Three lower bounds compared for a quadratic-plus-quartic potential on the line

(a) A particle on the line has H = −d²/dx² + V with V = x⁴/10 + 2x² (ħ²/2m = 1). E₀ is its lowest energy. Bound E₀ by a solvable potential, by a factorization and by Temple's inequality.
(b) As in (a), with V = 2x⁴ + 2x².

Bounds are rounded outwards (lower ones down, upper ones up), and energy variances are rounded up. Gaps, percentages and ratios of misses come from the rounded numbers as printed.

(a) The ground state has no node, so work among even states. By symmetry all formulas are written for x > 0.

The harmonic potential V₀ = 529x²/256 has levels eₙ = (23/16)(4n + 1). Since
  V − V₀ + 1/90 = x⁴/10 − 17x²/256 + 1/90 = (1/10)(x² − 1/3)² + x²/3840 ≥ 0
min–max gives E₀ ≥ 23/16 − 1/90 = 1027/720.

For real W(x), integrating ‖ψ′ + Wψ‖² by parts gives H = A†A + U, with A = d/dx + W and U = V + W′ − W² (W(0) = 0 leaves no boundary term). As A†A ≥ 0, E₀ ≥ inf U, and a number lies under U if the difference can be written with no negative term. With W = bx² + ax, U = (1/10 − b²)x⁴ − 2abx³ + (2 − a²)x² + 2bx + a, and inf U is largest near a = 1.44 and b = 0.0283. For W = 13x²/500 + 36x/25,
  W′ = 13x/250 + 36/25 and W² = 169x⁴/250000 + 234x³/3125 + 1296x²/625
  U = 24831x⁴/250000 − 234x³/3125 − 46x²/625 + 13x/250 + 36/25
  U − 517/360 = (x − 5/6)²(24831x²/250000 + 4533x/50000 + 37/8000) + (39/10000)(x − 5/12)² ≥ 0
so E₀ ≥ 517/360 > 1.43611.

Let E₁ be the next level in this sector. The harmonic potential V₀ = 9x²/4 has levels eₙ = (3/2)(4n + 1). Since
  V − V₀ + 1/6 = x⁴/10 − x²/4 + 1/6 = (1/10)(x² − 5/4)² + 1/96 ≥ 0
min–max gives E₁ ≥ 15/2 − 1/6 = 22/3. If E₁ ≥ ρ, then (H − E₀)(H − ρ) ≥ 0, so a state of mean energy η < ρ and variance σ² gives Temple's bounds η − σ²/(ρ − η) ≤ E₀ ≤ η.

For ψ = φ = e^(−3x²/4), (H − 3/2)ψ = (x⁴/10 − x²/4)φ. Averaging over the normalized φ², ⟨xⁿ⁺²⟩/⟨xⁿ⟩ = (n + 1)/3, so ⟨x²⟩ = 1/3, ⟨x⁴⟩ = 1/3, ⟨x⁶⟩ = 5/9 and ⟨x⁸⟩ = 35/27. Then
  (ψ, (H − 3/2)ψ) = ⟨x⁴/10 − x²/4⟩ = 1/30 − 1/12 = −1/20
  ‖(H − 3/2)ψ‖² = ⟨x⁸/100 − x⁶/20 + x⁴/16⟩ = 7/540 − 1/36 + 1/48 = 13/2160
so η = 3/2 − 1/20 = 29/20 and σ² = 13/2160 − (1/20)² = 19/5400. Thus E₀ ≥ 29/20 − (19/5400)/(22/3 − 29/20) = 18419/12708 > 1.44940.

So 1.44940 ≤ E₀ ≤ 1.45000, a gap of 0.041% of the zero-point energy. Numerically (uncertified) E₀ ≈ 1.449665. On the same scale the lower bounds 1.42638, 1.43611 and 1.44940 miss it by 1.6%, 0.94% and 0.018%, and the upper by 0.023%. Here Temple's inequality comes 0.013555/0.000265 ≈ 51 times closer than the factorization.

(b) The harmonic potential V₀ = 25x²/9 has levels eₙ = (5/3)(4n + 1). Since
  V − V₀ + 2/25 = 2x⁴ − 7x²/9 + 2/25 = 2(x² − 1/5)² + x²/45 ≥ 0
min–max gives E₀ ≥ 5/3 − 2/25 = 119/75.

With W = bx² + ax, U = (2 − b²)x⁴ − 2abx³ + (2 − a²)x² + 2bx + a, and inf U is largest near a = 1.75 and b = 0.353. For W = 5x²/12 + 7x/4,
  W′ = 5x/6 + 7/4 and W² = 25x⁴/144 + 35x³/24 + 49x²/16
  U = 263x⁴/144 − 35x³/24 − 17x²/16 + 5x/6 + 7/4
  U − 517/300 = (x − 4/5)²(263x²/144 + 527x/360 + 67/3600) + (83/900)(x − 2/5)² ≥ 0
so E₀ ≥ 517/300 > 1.7233.

The harmonic potential V₀ = 25x²/4 has levels eₙ = (5/2)(4n + 1). Since
  V − V₀ + 7/3 = 2x⁴ − 17x²/4 + 7/3 = 2(x² − 17/16)² + 29/384 ≥ 0
min–max gives E₁ ≥ 25/2 − 7/3 = 61/6.

For ψ = (1 + 3x²/5)φ with φ = e^(−3x²/2), (H − 2)ψ = (6x⁶/5 − 11x⁴/5 + 4x²/5 − 1/5)φ. Averaging over the normalized φ², ⟨xⁿ⁺²⟩/⟨xⁿ⟩ = (n + 1)/6, so ⟨x²⟩ = 1/6, ⟨x⁴⟩ = 1/12, ⟨x⁶⟩ = 5/72, ⟨x⁸⟩ = 35/432, ⟨x¹⁰⟩ = 35/288 and ⟨x¹²⟩ = 385/1728. Then
  ‖ψ‖² = ⟨9x⁴/25 + 6x²/5 + 1⟩ = 3/100 + 1/5 + 1 = 123/100
  (ψ, (H − 2)ψ) = ⟨18x⁸/25 − 3x⁶/25 − 43x⁴/25 + 17x²/25 − 1/5⟩ = 7/120 − 1/120 − 43/300 + 17/150 − 1/5 = −9/50
  ‖(H − 2)ψ‖² = ⟨36x¹²/25 − 132x¹⁰/25 + 169x⁸/25 − 4x⁶ + 38x⁴/25 − 8x²/25 + 1/25⟩ = 77/240 − 77/120 + 1183/2160 − 5/18 + 19/150 − 4/75 + 1/25 = 337/5400
so η = 2 + (−9/50)/(123/100) = 76/41 and σ² = (337/5400)/(123/100) − (6/41)² < 0.0294. Thus E₀ ≥ 76/41 − 0.0294/(61/6 − 76/41) > 1.8501.

So 1.8501 ≤ E₀ ≤ 1.8537, a gap of 0.19% of the zero-point energy. Numerically (uncertified) E₀ ≈ 1.85252. On the same scale the lower bounds 1.5866, 1.7233 and 1.8501 miss it by 14%, 7.0% and 0.13%, and the upper by 0.064%. Here Temple's inequality comes 0.12922/0.00242 ≈ 53 times closer than the factorization.